Weighted clusters for a compass–Heisenberg-type model on the frustrated bilayer triangular lattice, K = (1, 1, 1), J = 0.2

Spins 1/2 with Pauli matrices σ = (X, Y, Z) sit on the infinite frustrated bilayer triangular lattice. Its 2D cell has two sites (A1, A2), and A1(1,0) is A1 shifted by (1,0) cells. Each cell's 13 bonds form three symmetry classes:
class 1, K₁ = 1: x-bonds A1–A1(1,0), A1–A1(0,1), A1–A1(1,−1), A2–A2(1,0), A2–A2(0,1), A2–A2(1,−1) (in a layer, making separate nets)
class 2, K₂ = 1: y-bond A1–A2 (rungs, making dimers)
class 3, K₃ = 1: x-bonds A1–A2(1,0), A1–A2(−1,0), A1–A2(0,1), A1–A2(0,−1), A1–A2(1,−1), A1–A2(−1,1) (diagonals between the layers, making a connected net)
H = Σ K σᵞᵢσᵞⱼ + J Σ σᵢ·σⱼ counts each bond once, with J = 0.2. Here γ is the bond's own axis. Bound the ground-state energy per site, e.

Bounds are rounded outwards (lower ones down, upper ones up). Unless stated otherwise, gaps and percentages come from the printed numbers.

Let k₁, k₂, k₃ be the means of ⟨σᵞσᵞ⟩ over each class and c₁, c₂, c₃ those of ⟨σ·σ⟩ over each class. Then e = 3k₁ + 0.5 k₂ + 3k₃ + 0.6 c₁ + 0.1 c₂ + 0.6 c₃. One bond is diagonal in Bell states, with levels −1.6, −0.8, 1.2, 1.2. Term by term, e ≥ −(13/2) × 1.6 = −10.4000.

Any state bounds e from above. These repeat a unit along the given cell vectors, perhaps with commuting or disjoint gates on top, so that interval arithmetic can evaluate them on the infinite lattice.
optimized unit | repeated by | e ≤
six unentangled spins | (1,1) (1,−2) | −2.5333
six spins with 39 commuting gates exp(−iθSᶻSᶻ), one a bond, in local axes | (1,1) (1,−2) | −2.6238
one 16-site and one 8-site cluster | (3,0) (2,−4) | −2.6177
one 12-site cluster joined by three 4-site gates | (3,−3) (1,1) | −2.6206

For Anderson's cluster bound, spread one cell's total couplings, 6 for k₁, 1 for k₂, 6 for k₃, 1.2 for c₁, 0.2 for c₂ and 1.2 for c₃, over the matching terms in a cluster, to make an operator W. Averaged over its symmetry copies, ⟨W⟩ = 2e in the ground state, so e ≥ λ/2 for its lowest eigenvalue λ. The weights can be tuned, and other terms added with weights that cancel over equivalent places, since neither changes that average. These are six of 50 clusters tried with tuned weights, each the best trade-off of bound and simplicity in its size range, except III, picked as a weaker contrast:
I, a 5-site simplex: A1, A2, A1(1,0), A2(1,0), A2(0,1)
II, a 6-site simplex with one of its 18 neighbours: A1, A2, A1(1,0), A1(0,1), A2(1,0), A2(0,1), A1(−1,1)
III, A1 with seven of its 13 neighbours: A1, A2, A1(1,0), A1(−1,0), A1(0,1), A1(0,−1), A1(1,−1), A1(−1,1)
IV, a class-1 triangle with six of its 21 neighbours: A1, A1(1,0), A1(0,1), A2, A2(1,0), A2(0,1), A1(1,1), A1(1,−1), A1(−1,1)
V, a 6-site simplex with five of its 18 neighbours: A1, A2, A1(1,0), A1(0,1), A2(1,0), A2(0,1), A1(−1,1), A1(1,1), A1(1,−1), A2(1,1), A2(1,−1)
VI, a class-2 bond with its twelve neighbours: A1, A2, A1(1,0), A1(−1,0), A1(0,1), A1(0,−1), A2(1,0), A2(−1,0), A2(0,1), A2(0,−1), A1(1,−1), A1(−1,1), A2(1,−1), A2(−1,1)

The table has certified lower bounds on e, with the number of free weights in brackets. The gap is from a row's best bound to the best trial state's energy, relative to that energy's magnitude, 2.6238.
cluster | sites | bonds by class | equal weights | tuned weights | added pair terms | added four-site terms | gap | seconds
I | 5 | 4+2+4 | −3.7442 | −2.9412 (6) | −2.9334 (12) | −2.9334 (27) | 12% | <0.1
II | 7 | 8+3+8 | −3.6197 | −2.7415 (16) | −2.7396 (32) | not run | 4.4% | 0.2
III | 8 | 12+1+6 | −3.5787 | −2.9511 (2) | −2.9502 (4) | −2.9357 (7) | 12% | 0.5
IV | 9 | 12+3+12 | −2.6966 | −2.6740 (6) | −2.6691 (12) | −2.6600 (123) | 1.4% | 20
V | 11 | 16+5+16 | −2.8795 | −2.6455 (34) | −2.6436 (89) | not run | 0.75% | 9
VI | 14 | 24+7+24 | −3.6724 | −2.6322 (6) | −2.6311 (12) | not run | 0.28% | 11
On VI, tuned weights close 99% of the gap from −3.6724 and added pair terms 0.10%. The 7 sites of II beat the 8 of III by 0.1961.

Number the sites of IV from 1 to 9. Each row's terms share its weight evenly.
for | terms | equal weight | mean in a ground state of that W | tuned weight
k₁ | 1–2, 1–3, 2–3 | 1.5 | −0.321 | 1.8
k₁ | 1–8, 1–9, 2–7, 2–8, 3–7, 3–9 | 3 | −0.325 | 2.4
k₁ | 4–5, 4–6, 5–6 | 1.5 | −0.321 | 1.8
k₂ | 1–4, 2–5, 3–6 | 1 | −0.248 | 1
k₃ | 1–5, 1–6, 2–4, 2–6, 3–4, 3–5 | 3 | −0.321 | 3.6
k₃ | 4–8, 4–9, 5–7, 5–8, 6–7, 6–9 | 3 | −0.325 | 2.4
c₁ | 1–2, 1–3, 2–3 | 0.3 | −0.553 | 0.5
c₁ | 1–8, 1–9, 2–7, 2–8, 3–7, 3–9 | 0.6 | −0.670 | 0.2
c₁ | 4–5, 4–6, 5–6 | 0.3 | −0.553 | 0.5
c₂ | 1–4, 2–5, 3–6 | 0.2 | 1.000 | 0.2
c₃ | 1–5, 1–6, 2–4, 2–6, 3–4, 3–5 | 0.6 | −0.553 | 1
c₃ | 4–8, 4–9, 5–7, 5–8, 6–7, 6–9 | 0.6 | −0.670 | 0.2
Equal weights let c₃ be −0.670 on 4–8 but −0.553 on the equivalent 1–5. Tuning gives these two terms the weights 0.033 and 0.17, and both means become −0.568 in a mixture of the tuned W's lowest states. With these rounded weights, interval Cholesky factorization proves W ≥ −5.3489, so e ≥ −2.6745. The table's −2.6740 comes from a separate certificate, with the weights tuned to seven decimals.

That optimum still tells apart operators that the lattice makes equivalent. Added terms equalize the sets (a) and (b) in turn, each the best of up to four tried, using three of the six further free weights.
set | added terms | mean just before its turn | weight
(a) | Z₁Z₅, Z₁Z₆, Z₂Z₄, Z₂Z₆, Z₃Z₄, Z₃Z₅ | −0.167 | −0.9
(a) | Z₅Z₇, Z₆Z₇, Z₄Z₈, Z₅Z₈, Z₄Z₉, Z₆Z₉ | −0.157 | 0.9
(b) | Z₁Z₂, Z₁Z₃, Z₂Z₃ | −0.171 | −0.45
(b) | Z₁Z₈, Z₂Z₇, Z₃Z₇, Z₂Z₈, Z₁Z₉, Z₃Z₉ | −0.158 | 0.9
(b) | Z₄Z₅, Z₄Z₆, Z₅Z₆ | −0.169 | −0.45
The twelve earlier weights are now 0.85, 4.3, 0.85, 1, 1.7, 4.3, 0.73, −0.26, 0.73, 0.2, 1.46, −0.26. With this rounding, W ≥ −5.3381, so e ≥ −2.6691, a gain of 0.0054. With unrounded weights, the two steps bring 46% and 54% of the gain.

The best lower bound is the table's entry for VI with added pair terms, whose certificate isn't printed. So −2.6311 ≤ e ≤ −2.6238, which is 0.0905 to 0.0978 below the unentangled state's −2.5333. Diagonalizing 16 sites with periods (3,−2) (1,2) gives an uncertified −2.3614, which the upper bound rules out for the infinite lattice.
uncertified mean | optimum of cluster VI | best trial state | difference × coefficient in e
k₁ | −0.3291 | −0.3302 | −0.0033
k₂ | −0.3761 | −0.3776 | −0.0008
k₃ | −0.3291 | −0.3302 | −0.0033
c₁ | −0.3668 | −0.3507 | 0.0097
c₂ | −0.2802 | −0.3333 | −0.0053
c₃ | −0.3668 | −0.3506 | 0.0097
The last column adds up to 0.0067, which differs from cluster VI's gap of 0.0073 owing to rounding.

Retuning cluster V, without added terms, at other values of J gives these bounds, beside some of its uncertified means:
J | e ≥ | c₁ | c₂ | c₃
−0.4 | −3.2043 | 0.87 | 1.00 | 0.87
−0.2 | −2.2461 | 0.44 | 1.00 | 0.44
0 | −2.2513 | −0.33 | 1.00 | −0.33
0.4 | −3.2820 | −0.68 | 1.00 | −0.68
0.6 | −4.0233 | −0.72 | 1.00 | −0.71
1 | −5.5709 | −0.74 | 1.00 | −0.74
Used as a trial state at another J, the original ground state has energy e + (3c₁ + 0.5 c₂ + 3c₃)(J − 0.2), which can't be below that row's bound. Since e ≤ −2.6238, J = 0.4 gives 3c₁ + 0.5 c₂ + 3c₃ ≥ (−3.2820 + 2.6238)/0.2 ≥ −3.291 and J = 0 gives 3c₁ + 0.5 c₂ + 3c₃ ≤ (−2.2513 + 2.6238)/(−0.2) ≤ −1.862.